Effective mass along ∇x from the ground state's density, in a hexagonal lattice with space group P6/m

In the infinite continuum, H = −∇² + (∇²√ρ)/√ρ has ground state √ρ, where

ρ = 1 + 0.3 C₁ + 0.1 C₂
C₁ = [cos x + cos y + cos(x − y)] cos z
C₂ = cos(3x − y) + cos(2x − 3y) + cos(x + 2y)

The coordinates are the phases of the reciprocal basis vectors, in which ∇² = ∂x² + ∂x∂y + ∂y² + 0.5∂z². For small k along ∇x the lowest band is φ|k|². Bound φ = m/m*, which is also a mean-field condensate's superfluid fraction at this density.

Bounds and percentage ranges are rounded outwards (lower limits down, upper ones up). Percentages come from the printed numbers.

For periodic u, the state √ρ exp(iκ(x + u)) has energy κ²J, where J = ⟨ρ|∇(x + u)|²⟩ is a mean over the cell. The best u is exact to order κ², so φ = min J. Subdivision and a term-by-term estimate prove 0.27 ≤ ρ ≤ 2.2, so φ ≥ 0.27. By Cauchy–Schwarz, any conserved current also gives a lower bound. A uniform one gives φ ≥ 1/⟨1/ρ⟩ ≥ 0.89. At fixed x, ρ averages to 1, so no u(x) improves on φ ≤ 1.

Any u has a residual r = ∇·ρ∇(x + u), and correcting it would lower J by exactly ⟨r (−∇·ρ∇)⁻¹ r⟩. Replacing ρ there by its extremes puts the minimum between J − R/0.27 and J − R/2.2, where R = ⟨r (−∇²)⁻¹ r⟩. These 39 waves are needed, with −∇²f = tf:

wave | t | mean square
f₁ = sin x cos z | 1.5 | 1/4
f₂ = sin(x − y) cos z | 1.5 | 1/4
f₃ = sin y cos z | 1.5 | 1/4
f₄ = sin(3x − y) | 7 | 1/2
f₅ = sin(2x − 3y) | 7 | 1/2
f₆ = sin(x + 2y) | 7 | 1/2
f₇ = sin x | 1 | 1/2
f₈ = sin(x − y) | 1 | 1/2
f₉ = sin y | 1 | 1/2
f₁₀ = sin(2x − y) | 3 | 1/2
f₁₁ = sin(x + y) | 3 | 1/2
f₁₂ = sin x cos 2z | 3 | 1/4
f₁₃ = sin(x − y) cos 2z | 3 | 1/4
f₁₄ = sin(x − 2y) | 3 | 1/2
f₁₅ = sin y cos 2z | 3 | 1/4
f₁₆ = sin(2x − y) cos z | 3.5 | 1/4
f₁₇ = sin(x − 2y) cos z | 3.5 | 1/4
f₁₈ = sin 2x | 4 | 1/2
f₁₉ = sin(2x − 2y) | 4 | 1/2
f₂₀ = sin 2x cos z | 4.5 | 1/4
f₂₁ = sin 2y cos z | 4.5 | 1/4
f₂₂ = sin(2x − y) cos 2z | 5 | 1/4
f₂₃ = sin(x + y) cos 2z | 5 | 1/4
f₂₄ = sin(x − 2y) cos 2z | 5 | 1/4
f₂₅ = sin 2x cos 2z | 6 | 1/4
f₂₆ = sin(2x − 2y) cos 2z | 6 | 1/4
f₂₇ = sin(3x − 2y) cos z | 7.5 | 1/4
f₂₈ = sin(2x + y) cos z | 7.5 | 1/4
f₂₉ = sin(x − 3y) cos z | 7.5 | 1/4
f₃₀ = sin 3x cos z | 9.5 | 1/4
f₃₁ = sin(3x − 3y) cos z | 9.5 | 1/4
f₃₂ = sin 3y cos z | 9.5 | 1/4
f₃₃ = sin(4x − 2y) cos z | 12.5 | 1/4
f₃₄ = sin(2x + 2y) cos z | 12.5 | 1/4
f₃₅ = sin(4x − y) cos z | 13.5 | 1/4
f₃₆ = sin(3x − 4y) cos z | 13.5 | 1/4
f₃₇ = sin(5x − 4y) | 21 | 1/2
f₃₈ = sin(4x + y) | 21 | 1/2
f₃₉ = sin(6x − 2y) | 28 | 1/2

∇x·∇C₁ = −f₁ − 0.5 f₂ − 0.5 f₃ and ∇x·∇C₂ = −2.5 f₄ − 0.5 f₅ − 2 f₆. So u = 0 has r = −0.3 f₁ − 0.15 f₂ − 0.15 f₃ − 0.25 f₄ − 0.05 f₅ − 0.2 f₆ and R = 0.3²×(1/4)/1.5 + 0.15²×(1/4)/1.5 + 0.15²×(1/4)/1.5 + 0.25²×(1/2)/7 + 0.05²×(1/2)/7 + 0.2²×(1/2)/7 ≈ 0.03000, giving 0.888 ≤ φ ≤ 0.987, which gains nothing from below. Next vary u in f₁, f₂ and f₄.

−∇·(C₁∇f₁) = (1/8) f₈ + (1/8) f₉ + (3/8) f₁₀ + (3/8) f₁₁ + (3/8) f₁₃ + (3/8) f₁₅ + (1/2) f₁₈ + (5/8) f₂₂ + (5/8) f₂₃ + (3/4) f₂₅
−∇·(C₂∇f₁) = (1/2) f₁₆ + (1/4) f₂₁ − (1/2) f₂₉ + f₃₁ + (7/4) f₃₄ + 2 f₃₅
−∇·(C₁∇f₂) = (1/8) f₇ − (1/8) f₉ + (3/8) f₁₀ + (3/8) f₁₂ + (3/8) f₁₄ − (3/8) f₁₅ + (1/2) f₁₉ + (5/8) f₂₂ + (5/8) f₂₄ + (3/4) f₂₆
−∇·(C₂∇f₂) = (1/2) f₁₇ + (1/4) f₂₀ + (1/2) f₂₈ − f₃₂ + (7/4) f₃₃ + 2 f₃₆
−∇·(C₁∇f₄) = (9/4) f₁₆ + (5/2) f₂₀ + (13/4) f₂₇ + (15/4) f₃₀ + (9/2) f₃₃ + (19/4) f₃₅
−∇·(C₂∇f₄) = (7/4) f₅ + (7/4) f₆ + (21/4) f₃₇ + (21/4) f₃₈ + 7 f₃₉

With coefficients c₁, c₂ and c₄, J = 1 + 0.15 c₁ + 0.075 c₂ + 0.25 c₄ + 0.375 c₁² + 0.375 c₂² + 3.5 c₄². Near its minimum, u = −0.2 f₁ − 0.1 f₂ − 0.04 f₄ has J ≈ 0.9769 and
r = −0.15 f₃ + 0.03 f₄ − 0.043 f₅ − 0.193 f₆ + 0.00375 f₇ + 0.0075 f₈ + 0.00375 f₉ + 0.03375 f₁₀ + 0.0225 f₁₁ + 0.01125 f₁₂ + 0.0225 f₁₃ + 0.01125 f₁₄ + 0.01125 f₁₅ + 0.037 f₁₆ + 0.005 f₁₇ + 0.03 f₁₈ + 0.015 f₁₉ + 0.0325 f₂₀ + 0.005 f₂₁ + 0.05625 f₂₂ + 0.0375 f₂₃ + 0.01875 f₂₄ + 0.045 f₂₅ + 0.0225 f₂₆ + 0.039 f₂₇ + 0.005 f₂₈ − 0.01 f₂₉ + 0.045 f₃₀ + 0.02 f₃₁ − 0.01 f₃₂ + 0.0715 f₃₃ + 0.035 f₃₄ + 0.097 f₃₅ + 0.02 f₃₆ + 0.021 f₃₇ + 0.021 f₃₈ + 0.028 f₃₉.
Then R ≈ 0.00812 (its largest parts being 46% from f₃, 33% from f₆ and 2.3% from f₁₀), so 0.946 ≤ φ ≤ 0.974. The best u has the symmetry of ∇x·∇ρ, and all such waves up to a cutoff give:

symmetrized waves in u | J ≤ | φ ≥ | φ ≤ | width/(1 − φ) | time
36 with t ≤ 7 | 0.9690 | 0.9665 | 0.9687 | 6.9% | 6 ms
81 with t ≤ 12 | 0.9689 | 0.9668 | 0.9686 | 5.7% | 2 ms
192 with t ≤ 21 | 0.96823 | 0.96808 | 0.96821 | 0.41% | 7 ms
309 with t ≤ 30 | 0.968195 | 0.968154 | 0.968190 | 0.11% | 9 ms

So 1.032855 ≤ m*/m ≤ 1.032894. Second order in ρ − 1 gives 1 − 0.03000, which is provably too high, by 5.6% to 5.8% of 1 − φ. Along ∇z, φ lies in [0.9760, 0.9761], so that direction is lighter.

Changing the modulation gives:

ρ | second order | certified φ
1 + 0.15 C₁ + 0.05 C₂ | 0.9925 | [0.9924, 0.9925]
1 + 0.1 C₂ | 0.9925 | [0.9926, 0.9927]
1 + 0.3 C₁ | 0.9775 | [0.9760, 0.9761]